Testing second-order perturbation theory for a sextic potential in two dimensions

(a) A particle in two dimensions has H = −∇² + V with V = r⁶/12 − r⁴/10 + r² (ħ²/2m = 1). E₀ is its lowest energy with angular momentum ℓ = 1. Let C be the energy through second order in P = r⁶/12 − r⁴/10. First order is too high and the second-order term is negative, which suggests E₀ ≥ C. Prove or refute this.
(b) As in (a), with V = r⁶/12 − r⁴/3 + r² and P = r⁶/12 − r⁴/3.

Bounds are rounded outwards (lower ones down, upper ones up), and in the proof C is rounded towards E₀. Gaps and percentages come from the rounded numbers as printed.

(a) Writing ψ = re^(iθ)f(r) makes f a radial function in 4 dimensions, with ∇²f = f″ + 3f′/r and weight r³.

Without P the state is φ = e^(−r²/2), at energy 4. Averaging over the normalized φ², ⟨rⁿ⁺²⟩/⟨rⁿ⟩ = (n + 4)/2, so ⟨r²⟩ = 2, ⟨r⁴⟩ = 6, ⟨r⁶⟩ = 24, ⟨r⁸⟩ = 120, ⟨r¹⁰⟩ = 720 and ⟨r¹²⟩ = 5040. Then the first order is ⟨r⁶/12 − r⁴/10⟩ = 2 − 3/5 = 7/5. The correction gφ solves −∇²g + 2rg′ = −r⁶/12 + r⁴/10 + 7/5, and matching powers gives g = −r⁶/144 − 7r⁴/240 − 7r²/40. The second order is
  ⟨g(P − 7/5)⟩ = ⟨−r¹²/1728 − r¹⁰/576 − 7r⁸/600 + 49r⁶/1800 + 49r⁴/1200 + 49r²/200⟩ = −35/12 − 5/4 − 7/5 + 49/75 + 49/200 + 49/100 = −2507/600
so C = 4 + 7/5 − 2507/600 = 733/600 < 1.222.

For real W(r), integrating ‖f′ + Wf‖² by parts gives H = A†A + U, with A = d/dr + W and U = V + div W − W², where div W = W′ + 3W/r (it is enough to treat f that vanish near r = 0). As A†A ≥ 0, E₀ ≥ inf U, and a number lies under U if the difference can be written with no negative term. With W = ar, U = r⁶/12 − r⁴/10 + (1 − a²)r² + 4a, and inf U is largest near a = 1.18. For W = r,
  div W = 4 and W² = r²
  U = r⁶/12 − r⁴/10 + 4
  U − 159/40 = r⁶/12 − r⁴/10 + 1/40 = (r² − 4/5)²(r²/12 + 1/30) + 11/3000 ≥ 0
so E₀ ≥ 159/40 = 3.975. That exceeds C, so the claim is true here.

Upper bound. The mean energy of any trial state is at least E₀. The state f = e^(−ar²/2) has ⟨rⁿ⁺²⟩/⟨rⁿ⟩ = (n + 4)/(2a), and kinetic energy 2a. So ⟨H⟩ = 2a + 2/a³ − 3/(5a²) + 2/a, which has a minimum near a = 1.43, and a = 3/2 gives E₀ ≤ 3 + 16/27 − 4/15 + 4/3 = 629/135 < 4.660.

A more flexible state does better. Take f = (1 + 2r²/3)φ with φ = e^(−r²), so that f′/φ = −4r³/3 − 2r/3. Averaging over the normalized φ², ⟨rⁿ⁺²⟩/⟨rⁿ⟩ = (n + 4)/4, so ⟨r²⟩ = 1, ⟨r⁴⟩ = 3/2, ⟨r⁶⟩ = 3, ⟨r⁸⟩ = 15/2 and ⟨r¹⁰⟩ = 45/2. Then
  norm = ⟨4r⁴/9 + 4r²/3 + 1⟩ = 2/3 + 4/3 + 1 = 3
  kinetic = ⟨16r⁶/9 + 16r⁴/9 + 4r²/9⟩ = 16/3 + 8/3 + 4/9 = 76/9
  potential = ⟨r¹⁰/27 + r⁸/15 + 71r⁶/180 + 37r⁴/30 + r²⟩ = 5/6 + 1/2 + 71/60 + 37/20 + 1 = 161/30
and E₀ ≤ (76/9 + 161/30)/3 = 1243/270 < 4.604.

So 3.975 ≤ E₀ ≤ 4.604, a gap of 14% of the height above the bottom of the well. Numerically (uncertified) E₀ ≈ 4.5921. On the same scale the lower bound misses it by 13%, and the upper bounds 4.660 and 4.604 by 1.5% and 0.26%. C ≈ 1.2217 lies below the numerical E₀ by 73% of that scale.

(b) Without P the state is φ = e^(−r²/2), at energy 4. Averaging over the normalized φ², ⟨rⁿ⁺²⟩/⟨rⁿ⟩ = (n + 4)/2, so ⟨r⁴⟩ = 6, ⟨r⁶⟩ = 24, ⟨r¹⁰⟩ = 720 and ⟨r¹²⟩ = 5040. Then the first order is ⟨r⁶/12 − r⁴/3⟩ = 2 − 2 = 0. The correction gφ solves −∇²g + 2rg′ = r⁴/3 − r⁶/12, and matching powers gives g = −r⁶/144. The second order is
  ⟨gP⟩ = ⟨−r¹²/1728 + r¹⁰/432⟩ = −35/12 + 5/3 = −5/4
so C = 4 − 5/4 = 11/4 = 2.75.

With W = ar, U = r⁶/12 − r⁴/3 + (1 − a²)r² + 4a, and inf U is largest near a = 0.880. For W = r,
  div W = 4 and W² = r²
  U = r⁶/12 − r⁴/3 + 4
  U − 16/5 = r⁶/12 − r⁴/3 + 4/5 = (r² − 8/3)²(r²/12 + 1/9) + 4/405 ≥ 0
so E₀ ≥ 16/5 = 3.2. That exceeds C, so the claim is true here.

Upper bound. The state f = e^(−ar²/2) has ⟨rⁿ⁺²⟩/⟨rⁿ⟩ = (n + 4)/(2a), and kinetic energy 2a. So ⟨H⟩ = 2a + 2/a³ − 2/a² + 2/a, which has a minimum near a = 1.19, and a = 5/4 gives E₀ ≤ 5/2 + 128/125 − 32/25 + 8/5 = 961/250 = 3.844.

A more flexible state does better. Take f = (1 + 2r²/3)φ with φ = e^(−5r²/6), so that f′/φ = −10r³/9 − r/3. Averaging over the normalized φ², ⟨rⁿ⁺²⟩/⟨rⁿ⟩ = 3(n + 4)/10, so ⟨r²⟩ = 6/5, ⟨r⁴⟩ = 54/25, ⟨r⁶⟩ = 648/125, ⟨r⁸⟩ = 1944/125 and ⟨r¹⁰⟩ = 34992/625. Then
  norm = ⟨4r⁴/9 + 4r²/3 + 1⟩ = 24/25 + 8/5 + 1 = 89/25
  kinetic = ⟨100r⁶/81 + 20r⁴/27 + r²/9⟩ = 32/5 + 8/5 + 2/15 = 122/15
  potential = ⟨r¹⁰/27 − r⁸/27 + r⁶/12 + r⁴ + r²⟩ = 1296/625 − 72/125 + 54/125 + 54/25 + 6/5 = 3306/625
and E₀ ≤ (122/15 + 3306/625)/(89/25) = 25168/6675 < 3.771.

So 3.200 ≤ E₀ ≤ 3.771, a gap of 15% of the height above the bottom of the well. Numerically (uncertified) E₀ ≈ 3.7475. On the same scale the lower bound misses it by 15%, and the upper bounds 3.844 and 3.771 by 2.6% and 0.63%. C = 2.75 lies below the numerical E₀ by 27% of that scale.